How much charge puts BeLi⁶⁺'s 1sσ level at −200/9?

An electron in ℝ³ has H = −½Δ − λ(4/r_A + 3/r_B) in atomic units, with A and B fixed 0.3 apart. 1sσ is the lowest level with axial angular momentum 0. We enclose the coupling λ at which its energy is −200/9.

Bounds are rounded outwards (lower ones down, upper ones up), and the denominator ⟨P·WP⟩ is rounded down. Gaps come from the printed bounds.

Put ξ = (r_A+r_B)/0.3, η = (r_B−r_A)/0.3 and ψ = e^(−ξ)P(ξ,η). Times 2r_Ar_B, the equation becomes LP = λWP, with W = 2.1ξ + 0.3η ≥ 1.8 and
LP = −(ξ²−1)(P_ξξ − 2P_ξ) − 2ξ(P_ξ − P) − (1−η²)(P_ηη − P) + 2ηP_η.
L is symmetric for the weight e^(−2ξ), under which ξ and η are independent, with ⟨ξ⟩ = 3/2, ⟨ξ²⟩ = 5/2, ⟨ξ³⟩ = 19/4, ⟨ξ⁴⟩ = 21/2, ⟨η²⟩ = 1/3, ⟨η⁴⟩ = 1/5, ⟨η⁶⟩ = 1/7 and ⟨η⁸⟩ = 1/9.

λ is the lowest eigenvalue of this problem, and Temple's bound needs a floor ρ under the second. The values of 1/λ are the eigenvalues of the attraction relative to −½Δ + 200/9. For one charge Z they are (3/20)Z times 1 (once), 1/2, 1/3, …, from hydrogen's levels at m = 0. By Weyl's inequality, the sum's second is at most A's second plus B's first. So 1/λ₂ ≤ (3/5)(1/2) + (9/20)(1), and ρ = 4/3 will do. Adding the two top ones already gives λ ≥ 20/21.

L acts as
L(1) = 1 + 2ξ − η²,
L(η²) = −2 + 7η² + 2ξη² − η⁴,
L(η) = 3η + 2ξη − η³,
L(ξ) = −2 − ξ + 4ξ² − ξη²,
so P = 13 + ξ + 3η + 3η² has LP = 5 + 25ξ + 9η + 4ξ² + 6ξη + 8η² + 5ξη² − 3η³ − 3η⁴ and WP = 27.3ξ + 3.9η + 2.1ξ² + 6.6ξη + 0.9η² + 6.3ξη² + 0.9η³.
Then ⟨P·LP⟩/⟨P·WP⟩ ≈ 914.8476/796.1250, the mean, is between 1.14912 and 1.14913, so λ ≤ 1.14913. The residual f = LP − 1.15WP is
5 − 6.395ξ + 4.515η + 1.585ξ² − 1.59ξη + 6.965η² − 2.245ξη² − 4.035η³ − 3η⁴.
Averaged over η, f² is about 48.7827 − 100.003ξ + 73.6256ξ² − 22.6444ξ³ + 2.51223ξ⁴, and its exact coefficients give ⟨f²⟩ ≤ 1.66. The variance is at most ⟨f²/W⟩/⟨P·WP⟩, and W ≥ 1.8 puts that under 1.66/(1.8×796.1250) ≤ 0.00116. Temple's bound, mean − variance/(ρ − mean), is λ ≥ 1.14912 − 0.00116/(4/3 − 1.14913) ≥ 1.1428.

Goerisch's device recovers what W ≥ 1.8 wastes: for any polynomial w, ⟨f²/W⟩ ≤ 2⟨fw⟩ − ⟨Ww²⟩ + ⟨(f−Ww)²⟩/1.8. From 0.923 at w = 0, the best w of degrees (0,1) in ξ and η gives 0.860 (λ ≥ 1.14325), (1,2) gives 0.765 (λ ≥ 1.14390), (1,4) gives 0.675 (λ ≥ 1.14451), (2,6) gives 0.522 (λ ≥ 1.14556) and (4,8) gives 0.482 (λ ≥ 1.14583).

At w = 0, dropping any term but the 13 from 13 + ξ + 3η + 3η² leaves [1.05, 1.16] without 3η², [1.107, 1.157] without 3η and [1.105, 1.152] without ξ.

Lehmann's method maximizes Temple's bound over all P of given degrees in ξ and η, still with ρ = 4/3. The small w has the same degrees as P, and the large w, which the gap refers to, one more in ξ and two more in η. Each row raises whichever degree turns out to help more.
degrees | λ ≥ (small w) | λ ≥ (large w) | λ ≤ | gap/λ | time
(0,0) | 0.991 | 1.056 | 1.165 | 9.5% | 1 ms
(1,0) | 1.031 | 1.085 | 1.162 | 6.7% | 2 ms
(1,1) | 1.060 | 1.096 | 1.155 | 5.1% | 4 ms
(1,2) | 1.1453 | 1.1467 | 1.1491 | 0.21% | 7 ms
(2,2) | 1.1471 | 1.1478 | 1.1490 | 0.10% | 10 ms
(2,3) | 1.14844 | 1.14861 | 1.14889 | 0.024% | 20 ms
(3,3) | 1.14865 | 1.14874 | 1.14889 | 0.013% | 40 ms
(3,4) | 1.148838 | 1.148854 | 1.148881 | 0.0024% | 60 ms
(4,4) | 1.1488712 | 1.1488746 | 1.1488804 | 0.00050% | 0.1 s

By scaling, charges 4 and 3 at the distance 0.3λ have the energy (−200/9)/λ². By the virial theorem, distance times energy falls as they part, so BeLi⁶⁺ at 0.3 has 1sσ above (−200/9)/1.148874 ≥ −19.35.